A lower bound worked in full for AlO₂ with O1–Al–O2 at 90°, (3e, 3o)

The model geometry is linear, with these bond lengths in Å: each Al–O 1.65. From there the angle O1–Al–O2 is set to 90°. H is the Coulomb Hamiltonian of 3 electrons in the 3 natural orbitals of a ²A₂ CASSCF/cc-pVDZ solution, with 13 inner orbitals (7 a₁, 1 b₁, 5 b₂) kept full.

Orbitals (C2v labels; main atomic weights):
1 (b₁): π(Al–O); O 2p 68%, Al 3p 32%
2 (a₂): nonbonding π; O 2p 100%
3 (b₁): π*(Al–O); Al 3p 67%, O 2p 32%

With E_pq = Σ_σ a†_pσ a_qσ, and leaving out the constant energy of the nuclei and inner orbitals, H = Σ h_pq E_pq + ½ Σ (pq|rs)(E_pq E_rs − δ_qr E_ps). The integrals below, rounded to whole millihartrees (mEh), define this finite model, whose lower bounds say nothing about the continuum. Those not related to them by permutation symmetry are zero.
h₁₁ = −1094, h₂₂ = −1113, h₃₃ = −720, h₁₃ = −152
(11|11) = 374, (22|22) = 504, (33|33) = 326, (11|22) = 419, (11|33) = 335, (22|33) = 361
(12|12) = 189, (13|13) = 80, (23|23) = 116
(11|13) = 71, (12|23) = 142, (13|22) = 127, (13|33) = 39

Enclose its lowest doublet energy E by a trial state and a certificate short enough to check.

Energy bounds are rounded outwards (lower ones down, upper ones up), and floors on eigenvalues and the certificate's constant are rounded down. Gaps come from the printed energies.

The determinant Φ with occupations |210⟩ has E₀ = 2h₁₁ + h₂₂ + (11|11) + 2(11|22) − (12|12) = −2278. These orthogonal functions have its spin:
E₂₁E₃₂Φ, with squared norm 2 and coupling to Φ −h₁₃ − (11|13) + 2(12|23) − (13|22) = 238
E₃₁²Φ/2, with coupling to Φ (13|13) = 80, lies −2h₁₁ + 2h₃₃ − (11|11) + (33|33) − 2(11|22) + 2(22|33) + (12|12) − (23|23) = 657 above it
On Φ and these, H − E₀ has the lower triangle [0; 238, 1114; 80, −156, 657]. The coefficients 1, −0.21, −0.16 give E ≤ −2278 − 70.0966/1.1138 ≤ −2340.93. Full CI, which is numerically exact, gives E ≤ −2351.950, so the correlation energy E₀ − E is 73.950 mEh.

On 3 electrons, H is a sum over pairs of K = (h + h′)/2 + v, where h and h′ act on the pair's two electrons and v is their repulsion. A doublet has on average 1.5 singlet and 1.5 triplet pairs. Each costs at least K's lowest eigenvalue for its spin (the D condition). The normalized pair 11 has 2×(−1094)/2 + 374 = −720.0, and 12 has (−1094 − 1113)/2 + 419 ± 189. Here are K's blocks, as rounded lower triangles, each with a floor on its eigenvalues that was proved by exact elimination.
Singlet 11, 13, 22, 33: [−720.0; −7.1, −492.0; 189.0, 200.8, −609.0; 80.0, −52.3, 116.0, −394.0] ≥ −909.2
Singlet 12, 23: [−495.5; 193.0, −439.5] ≥ −662.6
Triplet 12, 23: [−873.5; 91.0, −671.5] ≥ −908.5
Triplet 13: −652.0
So E ≥ −1.5×909.2 − 1.5×908.5 ≥ −2726.6, a gap of 507% of the correlation energy.

Holes give the Q condition. The full shell has the Fock elements F₁₁ = −1094 + 374 + 2×419 − 189 + 2×335 − 80 = 519, F₂₂ = −1113 + 504 + 2×419 − 189 + 2×361 − 116 = 646, F₃₃ = −720 + 326 + 2×335 − 80 + 2×361 − 116 = 802 and F₁₃ = 70, and the energy tr(h + F) = −960. Its 3 holes have −F for h and the same repulsion, and form 1.5 singlet and 1.5 triplet pairs.
Singlet 11, 13, 22, 33: [−145.0; 50.9, −245.5; 189.0, 200.8, −142.0; 80.0, 5.7, 116.0, −476.0] ≥ −528.0
Singlet 12, 23: [25.5; 234.0, −247.0] ≥ −381.6
Triplet 12, 23: [−352.5; 50.0, −479.0] ≥ −496.4
Triplet 13: −405.5
So E ≥ −960 − 1.5×528.0 − 1.5×496.4 = −2496.6, a gap of 196%.

Subtracting squares first does better. Let γ_pq = ⟨E_pq⟩ and Γ_pq,rs = Σ_στ ⟨a†_pσ a†_qτ a_sτ a_rσ⟩ = Γ_qp,sr = Γ_rs,pq in a real state, so that ⟨H⟩ = Σ h_pq γ_pq + ½ Σ (pr|qs) Γ_pq,rs. ‖B‖² is ⟨B†B⟩ summed over any spin components, and P†_pq = a†_p↑a†_q↓ + a†_q↑a†_p↓ (one term if p = q).
s₁ = ‖E₂₃ + 0.98E₁₂ + 0.41E₂₁ + 0.39E₃₂‖² = 0.1681γ₁₁ + 1.1125γ₂₂ + γ₃₃ + 0.82γ₁₃ + 1.1285Γ₁₂,₂₁ + 1.1521Γ₂₃,₃₂ + 0.8036Γ₁₁,₂₂ + 1.5844Γ₁₂,₂₃ + 2.2798Γ₁₃,₂₂ + 0.78Γ₂₂,₃₃
s₂ = ‖P†₁₁ + 0.53P†₂₂ + 0.21P†₃₃‖² = 1.325 − γ₁₁ − 0.2809γ₂₂ − 0.0441γ₃₃ + 0.5Γ₁₁,₁₁ + 0.14045Γ₂₂,₂₂ + 0.02205Γ₃₃,₃₃ + 0.53Γ₁₁,₂₂ + 0.21Γ₁₁,₃₃ + 0.1113Γ₂₂,₃₃
s₃ = ‖P†₁₂ + 0.4P†₂₃‖² = 2.32 − γ₁₁ − 1.16γ₂₂ − 0.16γ₃₃ − 0.8γ₁₃ + Γ₁₂,₁₂ + Γ₁₂,₂₁ + 0.16Γ₂₃,₂₃ + 0.16Γ₂₃,₃₂ + 0.8Γ₁₂,₂₃ + 0.8Γ₁₂,₃₂
s₄ = ‖P†₂₂ − 0.51P†₁₁ − 0.11P†₃₃‖² = 1.2722 − 0.2601γ₁₁ − γ₂₂ − 0.0121γ₃₃ + 0.13005Γ₁₁,₁₁ + 0.5Γ₂₂,₂₂ + 0.00605Γ₃₃,₃₃ − 0.51Γ₁₁,₂₂ + 0.0561Γ₁₁,₃₃ − 0.11Γ₂₂,₃₃
s₅ = ‖E₁₂ − 0.97E₂₃ + 0.4E₃₂ − 0.4E₂₁‖² = 0.16γ₁₁ + 1.16γ₂₂ + 0.9409γ₃₃ + 0.776γ₁₃ + 1.16Γ₁₂,₂₁ + 1.1009Γ₂₃,₃₂ − 0.8Γ₁₁,₂₂ + 1.576Γ₁₂,₂₃ − 2.26Γ₁₃,₂₂ − 0.776Γ₂₂,₃₃

In ⟨H⟩ − 111s₁ − 225.2s₂ − 102.4s₃ − 30.6s₄ − 9s₅, these coefficients change:
constant: −1.325×225.2 − 2.32×102.4 − 1.2722×30.6 ≥ −574.89
γ₁₁: −1094 − 0.1681×111 + 225.2 + 102.4 + 0.2601×30.6 − 0.16×9 ≈ −778.54
γ₂₂: −1113 − 1.1125×111 + 0.2809×225.2 + 1.16×102.4 + 30.6 − 1.16×9 ≈ −1034.28
γ₃₃: −720 − 111 + 0.0441×225.2 + 0.16×102.4 + 0.0121×30.6 − 0.9409×9 ≈ −812.78
γ₁₃: −304 − 0.82×111 + 0.8×102.4 − 0.776×9 ≈ −320.08
Γ₁₁,₁₁: 187 − 0.5×225.2 − 0.13005×30.6 ≈ 70.42
Γ₁₂,₁₂: 419 − 102.4 = 316.6
Γ₁₂,₂₁: 189 − 1.1285×111 − 102.4 − 1.16×9 ≈ −49.1
Γ₂₂,₂₂: 252 − 0.14045×225.2 − 0.5×30.6 ≈ 205.07
Γ₂₃,₂₃: 361 − 0.16×102.4 ≈ 344.62
Γ₂₃,₃₂: 116 − 1.1521×111 − 0.16×102.4 − 1.1009×9 ≈ −38.18
Γ₃₃,₃₃: 163 − 0.02205×225.2 − 0.00605×30.6 ≈ 157.85
Γ₁₁,₂₂: 189 − 0.8036×111 − 0.53×225.2 + 0.51×30.6 + 0.8×9 ≈ 3.25
Γ₁₁,₃₃: 80 − 0.21×225.2 − 0.0561×30.6 ≈ 30.99
Γ₁₂,₂₃: 284 − 1.5844×111 − 0.8×102.4 − 1.576×9 ≈ 12.03
Γ₁₂,₃₂: 254 − 0.8×102.4 = 172.08
Γ₁₃,₂₂: 284 − 2.2798×111 + 2.26×9 ≈ 51.28
Γ₂₂,₃₃: 116 − 0.78×111 − 0.1113×225.2 + 0.11×30.6 + 0.776×9 ≈ 14.71
Sharing each, unrounded, among its equal moments gives new integrals, and a new K.
Singlet 11, 13, 22, 33: [−637.70; −12.76, −380.66; 3.25, 36.26, −624.14; 30.99, −58.01, 14.71, −497.08] ≥ −644.24
Singlet 12, 23: [−638.92; 12.03, −617.09] ≥ −644.25
Triplet 12, 23: [−540.71; −0.01, −540.74] ≥ −540.75
Triplet 13: at least −540.67
So E ≥ −574.89 − 1.5×644.25 − 1.5×540.75 = −2352.39, a gap of 0.59%, and with the short trial state −2352.39 ≤ E ≤ −2340.93.

What each square buys, with the weights optimized afresh each time:
square | E ≥ with those up to it | E ≥ with all but it
s₁ | −2461.0 | −2443.4
s₂ | −2408.2 | −2429.9
s₃ | −2362.5 | −2408.2
s₄ | −2352.7 | −2360.1
s₅ | −2352.3 | −2352.7

A semidefinite program over all squares of aa, a†a† and a†a (DQG) certifies −2352.272 (a gap of 0.44%, in 0.04 s). Adding T1 and T2′, the sums of two squares of cubic operators whose three-electron terms cancel, gives −2351.951 (exact but for rounding).